Two-dimensional He₂³⁺ at a bond length of 1: a moment bootstrap for the energy, and which identities to add

An electron moves in the xz plane around two fixed nuclei on the z axis: A, of charge 2, at z = −0.5, and B, of charge 2, at z = 0.5. Its distances are a from A and b from B. E is the ground-state energy. In atomic units, without the constant Coulomb energy between A and B,
  H = −∇²/2 + V, with V = −2/a − 2/b.
A large variational calculation gives E ≈ −10.54099 (computed), and the continuum starts at 0. The task is to prove a lower bound without a basis set.

The configurations are |a − b| ≤ 1 ≤ a + b. Let c = (a² + b² − 1)/(2ab), the cosine of the angle between the directions to A and B. The lowest state is unique and has no nodes, so it is a function of a and b that is symmetric in a and b. With Δ = ∇²,
  |∇a|² = 1, |∇b|² = 1, ∇a·∇b = c, Δa = 1/a, Δb = 1/b.

Let ψ be the lowest state, ⟨X⟩ the mean of X with weight |ψ|², and g = ∇ ln ψ. For any function f, ⟨f(H − E)⟩ = 0, which after integrating by parts reads
  ⟨f|g|²/2 + f(V − E) − Δf/4⟩ = 0.
For any vector field Y, integrating by parts gives
  ⟨Y·g + div Y/2⟩ = 0,
where div(h∇v) = ∇h·∇v + hΔv. Here Y and ∇f must stay bounded near the charges, have no jumps, and grow at most like a power, so that no boundary term is left. The bootstrap keeps a few of these identities, forgets that they come from a wave function, and allows any probability distribution of the configuration and of g that satisfies them. The bound is the lowest energy of any allowed distribution. An identity that this distribution already satisfies can't improve it alone. One that it violates may not either, if other distributions tie with it. To prove a bound, add the identities with multipliers, so that f and Y become sums. Completing the square in g gives
  ⟨f(V − E) − Δf/4 + div Y/2 − |Y|²/(2f)⟩ ≤ 0, provided that f ≥ 0.
So if the function in these brackets is nowhere negative with E₀ in place of E, then (E − E₀)⟨f⟩ ≥ 0, and E ≥ E₀. “Proved” means that this was verified rigorously for all configurations by Bernstein subdivision. Proved bounds are rounded down, and the gaps and their percentages come from the bounds and E as printed. Limits are for ε → 0⁺, and a vanishing probability can still add to a mean that is large there. The distributions are rounded, so they meet even the kept identities only to within about 3% of their terms.

Each round scans a list of 16 simple identities for single additions, taking each f with its matching Y. It also looks for groups, by adding all the identities up to some degree and, if they gain, dropping the least useful in turn. It sets aside additions that gain too little, are numerically doubtful, or would bring more than 6 new identities or 17 in all. Of the rest it keeps the one with the largest estimate of ln(old gap/new gap)/(n + 1), even if another has a better bound. Here n is the number of identities added, and the gap is to the computed E. Any other additions shown are picked afterwards, and only if their bounds are worse and don't nearly tie. The tests on the distributions also come afterwards, and play no part in the choice.

Start with (1) and (2):
  (1) f = 1: ⟨|g|²⟩/2 − 2⟨1/a⟩ − 2⟨1/b⟩ − E = 0.
  (2) Y = ∇a + ∇b: ⟨∇a·g⟩ + ⟨∇b·g⟩ + ⟨1/a⟩/2 + ⟨1/b⟩/2 = 0.
With f = 1 and Y = 4∇a + 4∇b, E ≥ −32 is proved, which leaves a gap of 21 to the computed E.
The allowed distribution with the lowest energy is about this one (computed), which no wave function has:
  probability 1 at a = 1.2, b = 0.2 (on the axis, on the side of B), with g = −4∇a − 4∇b
  probability 26ε at a = 1 + ε, b = ε (at B), with g = −4∇a − 4∇b

Round 1. Some of the candidate identities, tested on this distribution with E = −32:
  (3) f = a + b: ⟨(a + b)|g|²⟩/2 − ⟨1/a⟩/4 − ⟨1/b⟩/4 − 4 − 2⟨a/b⟩ − 2⟨b/a⟩ − E⟨a + b⟩ = 0.
    Here the left side is 44.8 − 0.2 − 7.8 − 4.0 − 64.0 − 0.3 + 44.8 ≈ 13.3.
  (4) Y = a∇b + b∇a: ⟨b∇a·g⟩ + ⟨a∇b·g⟩ + ⟨a/b⟩/2 + ⟨b/a⟩/2 + ⟨c⟩ = 0.
    Here the left side is −1.6 − 9.6 + 16.0 + 0.08 + 1.0 ≈ 5.9.
  (5) Y = a∇a + b∇b: ⟨a∇a·g⟩ + ⟨b∇b·g⟩ + 2 = 0.
    Here the left side is −9.60 − 1.60 + 2.00 ≈ −9.20.
  (6) f = ab: ⟨ab|g|²⟩/2 − ⟨a/b⟩/4 − ⟨b/a⟩/4 − 2⟨a⟩ − 2⟨b⟩ − ⟨c⟩/2 − E⟨ab⟩ = 0.
    Here the left side is 7.68 − 8.00 − 0.04 − 2.40 − 0.40 − 0.50 + 7.68 ≈ 4.02.
  (7) Y = ab∇a + ab∇b: ⟨ab∇a·g⟩ + ⟨ab∇b·g⟩ + ⟨a⟩ + ⟨b⟩ + ⟨ac⟩/2 + ⟨bc⟩/2 = 0.
    Here the left side is −1.92 − 1.92 + 1.20 + 0.20 + 0.60 + 0.10 ≈ −1.74.
  (8) f = a² + b²: ⟨(a² + b²)|g|²⟩/2 − 2 − 2⟨a²/b⟩ − 2⟨a⟩ − 2⟨b²/a⟩ − 2⟨b⟩ − E⟨a² + b²⟩ = 0.
    Here the left side is 47.4 − 2.0 − 66.4 − 2.4 − 0.07 − 0.4 + 47.4 ≈ 23.5.
  (9) Y = a²∇b + b²∇a: ⟨b²∇a·g⟩ + ⟨a²∇b·g⟩ + ⟨a²/b⟩/2 + ⟨b²/a⟩/2 + ⟨ac⟩ + ⟨bc⟩ = 0.
    Here the left side is −0.3 − 11.5 + 16.6 + 0.02 + 1.2 + 0.2 ≈ 6.2.
  (10) Y = a²∇a + b²∇b: ⟨a²∇a·g⟩ + ⟨b²∇b·g⟩ + 3⟨a⟩/2 + 3⟨b⟩/2 = 0.
    Here the left side is −11.5 − 0.3 + 1.8 + 0.3 ≈ −9.7.
  (11) f = a³ + b³: ⟨(a³ + b³)|g|²⟩/2 − 9⟨a⟩/4 − 9⟨b⟩/4 − 2⟨a³/b⟩ − 2⟨a²⟩ − 2⟨b³/a⟩ − 2⟨b²⟩ − E⟨a³ + b³⟩ = 0.
    Here the left side is 55.6 − 2.7 − 0.5 − 69.3 − 2.9 − 0.01 − 0.08 + 55.6 ≈ 35.7.
  (12) Y = a³∇b + b³∇a: ⟨b³∇a·g⟩ + ⟨a³∇b·g⟩ + ⟨a³/b⟩/2 + ⟨b³/a⟩/2 + 3⟨a²c⟩/2 + 3⟨b²c⟩/2 = 0.
    Here the left side is −0.06 − 13.8 + 17.3 + 0.003 + 2.2 + 0.06 ≈ 5.7.
  (13) Y = a³∇a + b³∇b: ⟨a³∇a·g⟩ + ⟨b³∇b·g⟩ + 2⟨a²⟩ + 2⟨b²⟩ = 0.
    Here the left side is −13.8 − 0.06 + 2.9 + 0.08 ≈ −10.9.
Adding identities to those kept so far would give (computed):
  (3), (4) and (5): E ≥ −11.8
  (6) and (7): no gain (meaning under about 1% of what is left to gain)
  (8), (9) and (10): E ≥ −11.2
  (11), (12) and (13): E ≥ −11.7
Keep (8), (9) and (10). Leaving one of them out would give, for example (computed):
  (8) and (10) alone: E ≥ −15.9
With f = 1 + 2.952a² + 2.952b² and Y = (2.9 + a² + 13b²)∇a + (2.9 + 13a² + b²)∇b, E ≥ −11.26 is proved, which leaves a gap of 0.72.
The allowed distribution with the lowest energy is about this one (computed), which no wave function has:
  probability 0.81 at a = 0.952, b = 0.143 (on the side of B), with g = −1.1∇a − 3.94∇b
  probability 0.19 at a = 1.062, b = 0.062 (on the axis, on the side of B), with g = −0.94∇a − 4.05∇b
  probability 0.053ε² at a = 1/ε + 1, b = 1/ε (far away, on the axis, on the side of B), with g = −2.37∇a − 2.37∇b

Round 2. Some of the candidate identities, tested on this distribution with E = −11.26:
  (3) as above.
    Here the left side is 9.0 − 0.3 − 2.2 − 4.0 − 17.3 − 0.3 + 12.4 ≈ −2.7.
  (4) as above.
    Here the left side is −0.06 − 3.82 + 4.32 + 0.07 − 0.03 ≈ 0.48.
  (5) as above.
    Here the left side is −1.04 − 0.48 + 2.00 ≈ 0.48.
Adding identities to those kept so far would give (computed):
  (4): E ≥ −11.08
  (3) and (5): E ≥ −10.85
Keep (3) and (5). Leaving one of them out would give, for example (computed):
  (3) alone: E ≥ −10.98
  (5) alone: E ≥ −11.02
With f = 1 − 0.8a − 0.8b + 0.683a² + 0.683b² and Y = (1.732 − 2.7a + 1.5a² + 1.4b²)∇a + (1.732 − 2.7b + 1.4a² + 1.5b²)∇b, E ≥ −10.86 is proved, which leaves a gap of 0.32.
The allowed distribution with the lowest energy is about this one (computed), which no wave function has:
  probability 0.757 at a = 0.909, b = 0.217 (on the side of B), with g = −0.84∇a − 3.41∇b
  probability 0.17 at a = 1.38, b = 0.38 (on the axis, on the side of B), with g = −1.1∇a − 3.62∇b
  probability 0.073 at a = 1.02, b = 0.02 (on the axis, on the side of B), with g = −0.61∇a − 3.57∇b

Round 3. Some of the candidate identities, tested on this distribution with E = −10.86:
  (6) as above.
    Here the left side is 1.79 − 1.88 − 0.06 − 1.99 − 0.46 − 0.000008 + 2.61 ≈ 0.010.
  (7) as above.
    Here the left side is −0.389 − 0.896 + 0.997 + 0.230 + 0.044 + 0.007 ≈ −0.007.
  (4) as above.
    Here the left side is −0.27 − 3.58 + 3.76 + 0.11 + 0.00002 ≈ 0.02.
Adding identities to those kept so far would give (computed):
  (4): E ≥ −10.84
  (4), (6) and (7): E ≥ −10.77
  (7): no gain
Keep (4), (6) and (7). Leaving one of them out would give, for example (computed):
  (6) and (7) alone: no gain
  (4) and (7) alone: E ≥ −10.82
  (4) and (6) alone: E ≥ −10.81
With f = 1 − 0.24a − 0.24b + 0.592a² − 0.9ab + 0.592b² and Y = (1.878 − 2.4a + 1.9b + 1.37a² − 2ab + 1.06b²)∇a + (1.878 + 1.9a − 2.4b + 1.06a² − 2ab + 1.37b²)∇b, E ≥ −10.78 is proved, which leaves a gap of 0.24.
One more round was tried, but did not end in a better proved bound.

With 10 identities, the gap is 1.1% of the first one, and 2.3% of the binding energy.